Three-index conditions on a few orbitals: phosphinophosphaethyne (H₂PCP) with C–P1 at 2.2 Å, (6e, 6o)

The model geometry is Cs, with these bond lengths in Å: C–P1 1.55; C–P2 1.77; P2–H1, P2–H2 1.39. Angles: P1–C–P2 180°, H1–P2–C 100°, H1–P2–H2 97°. From there C–P1 is set to 2.2 Å, the pieces moving rigidly. H is the Coulomb Hamiltonian of 6 electrons in the 6 natural orbitals of a ¹A′ CASSCF/cc-pVDZ solution, with 16 inner orbitals (13 a′, 3 a″) kept full. This finite model is defined by its integrals in double precision, and its lower bounds say nothing about the continuum.

Orbitals (Cs labels; main atomic weights):
1 (a′): σ(C–P1); P1 3p 40%, C 2p 32%
2 (a′): π(C–P1); P1 3p 58%, C 2p 40%
3 (a″): π(C–P1); P1 3p 53%, C 2p 45%
4 (a″): π*(C–P1); C 2p 51%, P1 3p 47%
5 (a′): π*(C–P1); C 2p 54%, P1 3p 41%
6 (a′): σ*(C–P1); P1 3p 57%, C 2s 19%

The determinant Φ with occupations |222000⟩ lies at −720.2157 hartree. E is H's lowest singlet eigenvalue, in millihartree (mEh) from there, and −E will be called the correlation energy. On which orbitals must T1 and T2′ be imposed to mend the DQG lower bound?

Energy bounds are rounded outwards (lower ones down, upper ones up). The gaps and percentages that follow come from the printed numbers.

⟨H⟩ is linear in the one- and two-electron density matrices (the moments), so its minimum under conditions that every state obeys is a lower bound, here certified in interval arithmetic. The minimizing moments are called the optimum. With annihilators a, occupations n = a†a and their total N, ⟨B†B⟩ ≥ 0 for any linear combination B of monomials aa (D), a†a† (Q) or a†a (G). For aaa (T1) or a†aa (T2), the three-electron terms cancel in ⟨B†B + BB†⟩ ≥ 0. T2′ is ⟨B†B + CC†⟩ ≥ 0, where C is of type a†aa and B adds single annihilators to it. The moments are spin-invariant, and obey the sum rules ⟨X(N − 6)⟩ = ⟨XS_z⟩ = 0 for X = 1 or a†a.

Full CI (95 ¹A′ functions) gives a state Ψ with the leading weights |222000⟩ 0.662, |220200⟩ 0.091, |202020⟩ 0.074, |211110⟩ 0.071, |112011⟩ 0.021, |121101⟩ 0.021 and occupations 1.899, 1.682, 1.648, 0.352, 0.317, 0.101. Ψ proves E ≤ −198.14 and is numerically exact, so a lower bound's gap to that is its own slack. DQG gives E ≥ −211.06 in 0.2 s, a gap of 12.92 mEh, or 6.5% of the correlation energy.

Restricted to k orbitals, T1 and T2′ are matrices with one row for each operator, or k(2k² − k + 1) spin-adapted rows. The DQG optimum, with (uncertified) occupations 1.894, 1.682, 1.641, 0.359, 0.318, 0.106, violates them by over 10⁻⁵ on 3 of the 15 pairs, 17 of the 20 triples and 15 of the 15 quadruples of orbitals. An eigenvalue is the least value of a condition's mean square over B with coefficients of norm 1. Each line below adds the conditions on one of the most violated sets to DQG, or on all sets of a size at once, as separate matrices.
orbitals | rows | lowest eigenvalue | E ≥ | DQG gap closed
{3,4} | 14 | −0.00032 | −211.05 | 0.1%
{2,5} | 14 | −0.00032 | −211.05 | 0.1%
{2,3,6} | 48 | −0.016 | −210.33 | 5.7%
{1,4,5} | 48 | −0.016 | −210.17 | 6.9%
{1,2,6} | 48 | −0.0082 | −210.35 | 5.5%
{2,3,4,5} | 116 | −0.022 | −210.66 | 3.1%
{2,3,5,6} | 116 | −0.016 | −210.11 | 7.4%
{1,2,4,5} | 116 | −0.016 | −209.96 | 8.5%
{2,3,4,6} | 116 | −0.016 | −210.17 | 6.9%
all pairs | 210 | – | −211.05 | 0.1%
all triples | 960 | – | −208.50 | 20%
all quadruples | 1740 | – | −205.30 | 45%

Now grow the best of those quadruples, 1 [σ(C–P1)], 2 [π(C–P1)] and 4, 5 [π*(C–P1)], by adding each time the orbital that exposes the lowest eigenvalue. The DQG optimum violates T1 on the set. Take B₁ = a₅↑a₁↓a₁↑ and B₂ = a₅↑a₂↓a₂↑ (braces are anticommutators).
rounded mean of | Ψ | DQG
{B₁†, B₁} = n₁↑n₁↓n₅↑ + (1−n₁↑)(1−n₁↓)(1−n₅↑) = 1 − n₁↑ − n₁↓ − n₅↑ + n₁↑n₁↓ + n₁↑n₅↑ + n₁↓n₅↑ | 0.145 | 0.150
{B₂†, B₂} = n₂↑n₂↓n₅↑ + (1−n₂↑)(1−n₂↓)(1−n₅↑) | 0.003 | 0.000
{B₁†, B₂} = [n₅↑ + (1−n₅↑)]a†₁↑a†₁↓a₂↓a₂↑ = a†₁↑a†₁↓a₂↓a₂↑ | 0.012 | 0.027
In the last column B₂ has a mean square of about zero, which by Cauchy–Schwarz leaves no room for such a cross term. For B = B₁ − 4B₂, ⟨B†B + BB†⟩ = 0.150 + 16×0.000 − 8×0.027 = −0.066, against 0.097 in Ψ.
The DQG optimum violates T2′ on the set. Take B₁ = a†₅↓a₅↑a₂↑, B₂ = a†₄↓a₄↑a₂↑ and B₃ = a†₁↓a₂↑a₁↑.
rounded mean of | Ψ | DQG
{B₁†, B₁} = n₂↑n₅↑(1−n₅↓) + (1−n₂↑)(1−n₅↑)n₅↓ = n₅↓ + n₂↑n₅↑ − n₂↑n₅↓ − n₅↑n₅↓ | 0.0512 | 0.0562
{B₂†, B₂} = n₂↑n₄↑(1−n₄↓) + (1−n₂↑)(1−n₄↑)n₄↓ | 0.0467 | 0.0510
{B₃†, B₃} = n₁↑(1−n₁↓)n₂↑ + (1−n₁↑)n₁↓(1−n₂↑) | 0.0150 | 0.0099
{B₁†, B₂} = [n₂↑ + (1−n₂↑)]a†₄↓a†₅↑a₅↓a₄↑ = a†₄↓a†₅↑a₅↓a₄↑ | −0.0362 | −0.0444
{B₁†, B₃} = −[n₂↑ + (1−n₂↑)]a†₁↓a†₅↑a₅↓a₁↑ = −a†₁↓a†₅↑a₅↓a₁↑ | −0.0027 | −0.0094
{B₂†, B₃} = −[n₂↑ + (1−n₂↑)]a†₁↓a†₄↑a₄↓a₁↑ = −a†₁↓a†₄↑a₄↓a₁↑ | −0.0018 | −0.0091
For B = B₁ + B₂ + B₃, the last column gives ⟨B†B + BB†⟩ = 0.0562 + 0.0510 + 0.0099 − 2×0.0444 − 2×0.0094 − 2×0.0091 = −0.0087, against 0.0315 in Ψ. With 116 rows on {1,2,4,5} (0.2 s), E ≥ −209.96: 8.5% of the DQG gap is closed.

Adding orbital 3 or 6 would expose an eigenvalue of −0.016 or −0.015, so 3 [π(C–P1)] is next. The previous optimum violates T1 on the enlarged set. Take B₁ = a₄↓a₃↑a₂↑, B₂ = a₅↑a₄↑a₃↓ and B₃ = a₅↓a₅↑a₂↑, with {B₁†, B₂} = 0.
rounded mean of | Ψ | optimum
{B₁†, B₁} = n₂↑n₃↑n₄↓ + (1−n₂↑)(1−n₃↑)(1−n₄↓) = 1 − n₂↑ − n₃↑ − n₄↓ + n₂↑n₃↑ + n₂↑n₄↓ + n₃↑n₄↓ | 0.0093 | 0.0118
{B₂†, B₂} = n₃↓n₄↑n₅↑ + (1−n₃↓)(1−n₄↑)(1−n₅↑) | 0.0093 | 0.0106
{B₃†, B₃} = n₂↑n₅↑n₅↓ + (1−n₂↑)(1−n₅↑)(1−n₅↓) | 0.0026 | 0.0028
{B₁†, B₃} = [n₂↑ + (1−n₂↑)]a†₃↑a†₄↓a₅↓a₅↑ = a†₃↑a†₄↓a₅↓a₅↑ | −0.0001 | −0.0066
{B₂†, B₃} = −[n₅↑ + (1−n₅↑)]a†₃↓a†₄↑a₅↓a₂↑ = −a†₃↓a†₄↑a₅↓a₂↑ | −0.0006 | 0.0061
For B = B₁ − B₂ + 2B₃, the last column gives ⟨B†B + BB†⟩ = 0.0118 + 0.0106 + 4×0.0028 − 4×0.0066 − 4×0.0061 = −0.0172, against 0.0310 in Ψ.
The previous optimum violates T2′ on the enlarged set. Take B₁ = a†₁↓a₂↑a₁↑, B₂ = a†₃↓a₃↑a₂↑ and B₃ = a†₂↓a₄↑a₃↑, with {B₁†, B₃} = 0.
rounded mean of | Ψ | optimum
{B₁†, B₁} = n₁↑(1−n₁↓)n₂↑ + (1−n₁↑)n₁↓(1−n₂↑) = n₁↓ − n₁↑n₁↓ + n₁↑n₂↑ − n₁↓n₂↑ | 0.0150 | 0.0136
{B₂†, B₂} = n₂↑n₃↑(1−n₃↓) + (1−n₂↑)(1−n₃↑)n₃↓ | 0.0145 | 0.0134
{B₃†, B₃} = (1−n₂↓)n₃↑n₄↑ + n₂↓(1−n₃↑)(1−n₄↑) | 0.0074 | 0.0050
{B₁†, B₂} = −[n₂↑ + (1−n₂↑)]a†₁↑a†₃↓a₃↑a₁↓ = −a†₁↑a†₃↓a₃↑a₁↓ | 0.0133 | 0.0131
{B₂†, B₃} = −[n₃↑ + (1−n₃↑)]a†₂↑a†₂↓a₄↑a₃↓ = −a†₂↑a†₂↓a₄↑a₃↓ | 0.0000 | 0.0060
For B = B₁ − B₂ + B₃, the last column gives ⟨B†B + BB†⟩ = 0.0136 + 0.0134 + 0.0050 − 2×0.0131 − 2×0.0060 = −0.0062, against 0.0103 in Ψ. With 230 rows on {1,2,3,4,5} (0.4 s), E ≥ −208.02: 24% of the DQG gap is closed.

Orbital 6 [σ*(C–P1)] comes last. The previous optimum violates T1 on the enlarged set. Take B₁ = a₆↑a₂↓a₂↑ and B₂ = a₆↑a₁↓a₁↑.
rounded mean of | Ψ | optimum
{B₁†, B₁} = n₂↑n₂↓n₆↑ + (1−n₂↑)(1−n₂↓)(1−n₆↑) = 1 − n₂↑ − n₂↓ − n₆↑ + n₂↑n₂↓ + n₂↑n₆↑ + n₂↓n₆↑ | 0.122 | 0.115
{B₂†, B₂} = n₁↑n₁↓n₆↑ + (1−n₁↑)(1−n₁↓)(1−n₆↑) | 0.003 | −0.001
{B₁†, B₂} = [n₆↑ + (1−n₆↑)]a†₂↑a†₂↓a₁↓a₁↑ = a†₂↑a†₂↓a₁↓a₁↑ | 0.012 | 0.024
The last column's −0.001 for B₂ is already impossible, and the cross term makes it worse. For B = B₁ − 3B₂, ⟨B†B + BB†⟩ = 0.115 − 9×0.001 − 6×0.024 = −0.038, against 0.077 in Ψ.
The previous optimum violates T2′ on the enlarged set. Take B₁ = a†₆↓a₆↑a₃↑ and B₂ = a†₄↓a₆↑a₁↑.
rounded mean of | Ψ | optimum
{B₁†, B₁} = n₃↑n₆↑(1−n₆↓) + (1−n₃↑)(1−n₆↑)n₆↓ = n₆↓ + n₃↑n₆↑ − n₃↑n₆↓ − n₆↑n₆↓ | 0.0304 | 0.0288
{B₂†, B₂} = n₁↑(1−n₄↓)n₆↑ + (1−n₁↑)n₄↓(1−n₆↑) | 0.0073 | 0.0026
{B₁†, B₂} = −[n₆↑ + (1−n₆↑)]a†₃↑a†₄↓a₆↓a₁↑ = −a†₃↑a†₄↓a₆↓a₁↑ | −0.0041 | −0.0139
In the last column the cross term's size exceeds the Cauchy–Schwarz limit √(0.0288×0.0026) = 0.0087. For B = B₁ + 2B₂, ⟨B†B + BB†⟩ = 0.0288 + 4×0.0026 − 4×0.0139 = −0.0164, against 0.0432 in Ψ. With 402 rows on {1,2,3,4,5,6} (0.9 s), E ≥ −201.30: 76% of the DQG gap is closed, and 3.16 mEh (1.6% of the correlation energy) is left.

Leaving one orbital out loses part of the full gain, from DQG to T1 and T2′ on all orbitals:
orbital | occupation in Ψ | E ≥ | share of the full gain lost
1 [σ(C–P1)] | 1.899 | −208.02 | 69%
2 [π(C–P1)] | 1.682 | −206.37 | 52%
3 [π(C–P1)] | 1.648 | −206.44 | 53%
4 [π*(C–P1)] | 0.352 | −206.47 | 53%
5 [π*(C–P1)] | 0.317 | −206.30 | 51%
6 [σ*(C–P1)] | 0.101 | −208.02 | 69%